Seven quantum particles joined as a network of 14 bonds: bounds from springs

Seven distinguishable particles of mass 1 move in the three-dimensional continuum at zero total momentum. They are bonded along 14, 15, 16, 17, 24, 25, 27, 34, 35, 36, 46, 47, 56, 67, and H = Σpᵢ²/2mᵢ + Σ_bonds v(r), with ħ = 1. Bound the ground-state energy E for v = −1/r and v = r³.

Bounds are rounded outwards (lower ones down, upper ones up), and the constants in their formulas in the safe direction. Percentages come from the printed numbers.

If the kinetic energy is at least Σap², with each p conjugate to its bond, then E is at least the sum of the lowest levels e(a) of ap² + v. The naive split divides each particle's 1/2m equally among its bonds. Any springs kr²/2 on the bonds give a split that wastes nothing: if their ground state has ⟨r²⟩ = (3/2)D on a bond, then a = kD²/2 and p = Σₗ⟨rₗ·r⟩pₗ/⟨r²⟩ (optimized Hall–Post). In the tables D, a and e are rounded down in turn, and sums count each bond of a row. For k = 1 the normal modes' z = ω² solve (z − 4)(z − 6)(z² − 8z + 14)(z² − 10z + 22) = 0, and are 2.59, 3.27, 4, 5.41, 6, 6.73, so Σω = ΣD ≈ 12.79.
bonds | naive a | D | a
14 | 1/8 + 1/10 = 9/40 | 0.874989 | 0.382802
15 | 1/8 + 1/8 = 1/4 | 0.925237 | 0.428031
16 | 1/8 + 1/10 = 9/40 | 0.864192 | 0.373413
17 | 1/8 + 1/8 = 1/4 | 0.910611 | 0.414606
24 | 1/6 + 1/10 = 4/15 | 0.942705 | 0.444346
25 | 1/6 + 1/8 = 7/24 | 0.993975 | 0.493993
27 | 1/6 + 1/8 = 7/24 | 0.973666 | 0.474012
34 | 1/6 + 1/10 = 4/15 | 0.948099 | 0.449445
35 | 1/6 + 1/8 = 7/24 | 0.973411 | 0.473764
36 | 1/6 + 1/10 = 4/15 | 0.930088 | 0.432531
46 | 1/10 + 1/10 = 1/5 | 0.828380 | 0.343106
47 | 1/10 + 1/8 = 9/40 | 0.864735 | 0.373883
56 | 1/8 + 1/10 = 9/40 | 0.874989 | 0.382802
67 | 1/10 + 1/8 = 9/40 | 0.881659 | 0.388661

For v = −1/r, scaling gives e(a) = −0.25/a. The best springs obey k ∝ 1/D^(3/2), solved by iteration (0.06 s) and rounded.
bond | naive e | e at k = 1 | tuned k | D | a | e
14 | −1.1112 | −0.6531 | 0.9 | 0.9394 | 0.3971 | −0.6296
15 | −1.0000 | −0.5841 | 0.77 | 1.0430 | 0.4188 | −0.5970
16 | −1.1112 | −0.6695 | 0.94 | 0.9176 | 0.3957 | −0.6318
17 | −1.0000 | −0.6030 | 0.83 | 0.9914 | 0.4078 | −0.6131
24 | −0.9375 | −0.5627 | 0.71 | 1.1053 | 0.4336 | −0.5766
25 | −0.8572 | −0.5061 | 0.62 | 1.2061 | 0.4509 | −0.5545
27 | −0.8572 | −0.5275 | 0.67 | 1.1496 | 0.4427 | −0.5648
34 | −0.9375 | −0.5563 | 0.72 | 1.0916 | 0.4289 | −0.5829
35 | −0.8572 | −0.5277 | 0.66 | 1.1565 | 0.4413 | −0.5666
36 | −0.9375 | −0.5780 | 0.75 | 1.0621 | 0.4230 | −0.5911
46 | −1.2500 | −0.7287 | 1 | 0.8779 | 0.3853 | −0.6489
47 | −1.1112 | −0.6687 | 0.91 | 0.9366 | 0.3991 | −0.6265
56 | −1.1112 | −0.6531 | 0.85 | 0.9774 | 0.4060 | −0.6158
67 | −1.1112 | −0.6433 | 0.89 | 0.9476 | 0.3995 | −0.6258
Summing over bonds gives E ≥ −14.1901 (naive), −8.4618 (k = 1) and −8.4250 (tuned k). Parabolas α + 0.192 kr²/2 that touch v lie above it, so envelope theory gives Σα + (3/2)Σω ≤ −11.2279 + 17.0813 × √0.192, and E ≤ −3.7432. A Gaussian with variances sD has ⟨H⟩ ≤ 4.2704/s − 11.050/√s, so E ≤ −7.1481 at s = 0.597. Write it as exp(−ρ²/4s). Any function of this hyperradius ρ sees at most −0.94898∇² − 44.895/ρ in 18 dimensions, the operator that reproduces those terms, so E ≤ −7.3492.
Thus −8.4250 ≤ E ≤ −7.3492. Relative to the best upper bound, the three splits fall short by 93%, 15% and 15%, and the envelope misses by 49%. Tuning the springs closes 3% of the gap left at k = 1.

For v = r³, scaling gives e(a) ≥ 3.45056 a^(3/5). The best springs obey k ∝ √D, solved by iteration (0.06 s) and rounded.
bond | naive e | e at k = 1 | tuned k | D | a | e
14 | 1.409 | 1.93942 | 0.95 | 0.896414 | 0.381690 | 1.93604
15 | 1.501 | 2.07383 | 0.97 | 0.941786 | 0.430176 | 2.08006
16 | 1.409 | 1.91074 | 0.94 | 0.887760 | 0.370415 | 1.90152
17 | 1.501 | 2.03456 | 0.96 | 0.930702 | 0.415778 | 2.03801
24 | 1.561 | 2.12091 | 0.98 | 0.954337 | 0.446271 | 2.12641
25 | 1.647 | 2.26007 | 1 | 1.000732 | 0.500732 | 2.27851
27 | 1.647 | 2.20476 | 0.99 | 0.984026 | 0.479312 | 2.21952
34 | 1.561 | 2.13548 | 0.98 | 0.962085 | 0.453547 | 2.14715
35 | 1.647 | 2.20407 | 0.99 | 0.983672 | 0.478967 | 2.21856
36 | 1.561 | 2.08689 | 0.97 | 0.946296 | 0.434305 | 2.09202
46 | 1.313 | 1.81612 | 0.92 | 0.852504 | 0.334311 | 1.78805
47 | 1.409 | 1.91218 | 0.94 | 0.885636 | 0.368645 | 1.89607
56 | 1.409 | 1.93942 | 0.94 | 0.894528 | 0.376084 | 1.91893
67 | 1.409 | 1.95718 | 0.95 | 0.903991 | 0.388169 | 1.95569
Summing over bonds gives E ≥ 20.984 (naive), 28.59563 (k = 1) and 28.59654 (tuned k). Parabolas α + 2.84 kr²/2 that touch v lie below it, so envelope theory gives Σα + (3/2)Σω ≥ −5.311 + 18.831 × √2.84, and E ≥ 26.423. A Gaussian with variances sD has ⟨H⟩ ≤ 4.7079/s + 80.252 s^(3/2), so E ≤ 28.693 at s = 0.273. Functions of its hyperradius see at most −1.0462∇² + 1.0095 ρ³ in 18 dimensions, so E ≤ 28.669.
Thus 28.59654 ≤ E ≤ 28.669. Relative to the best upper bound, the three splits fall short by 27%, 0.26% and 0.25%, and the envelope misses by 7.8%. Tuning the springs closes 1% of the gap left at k = 1.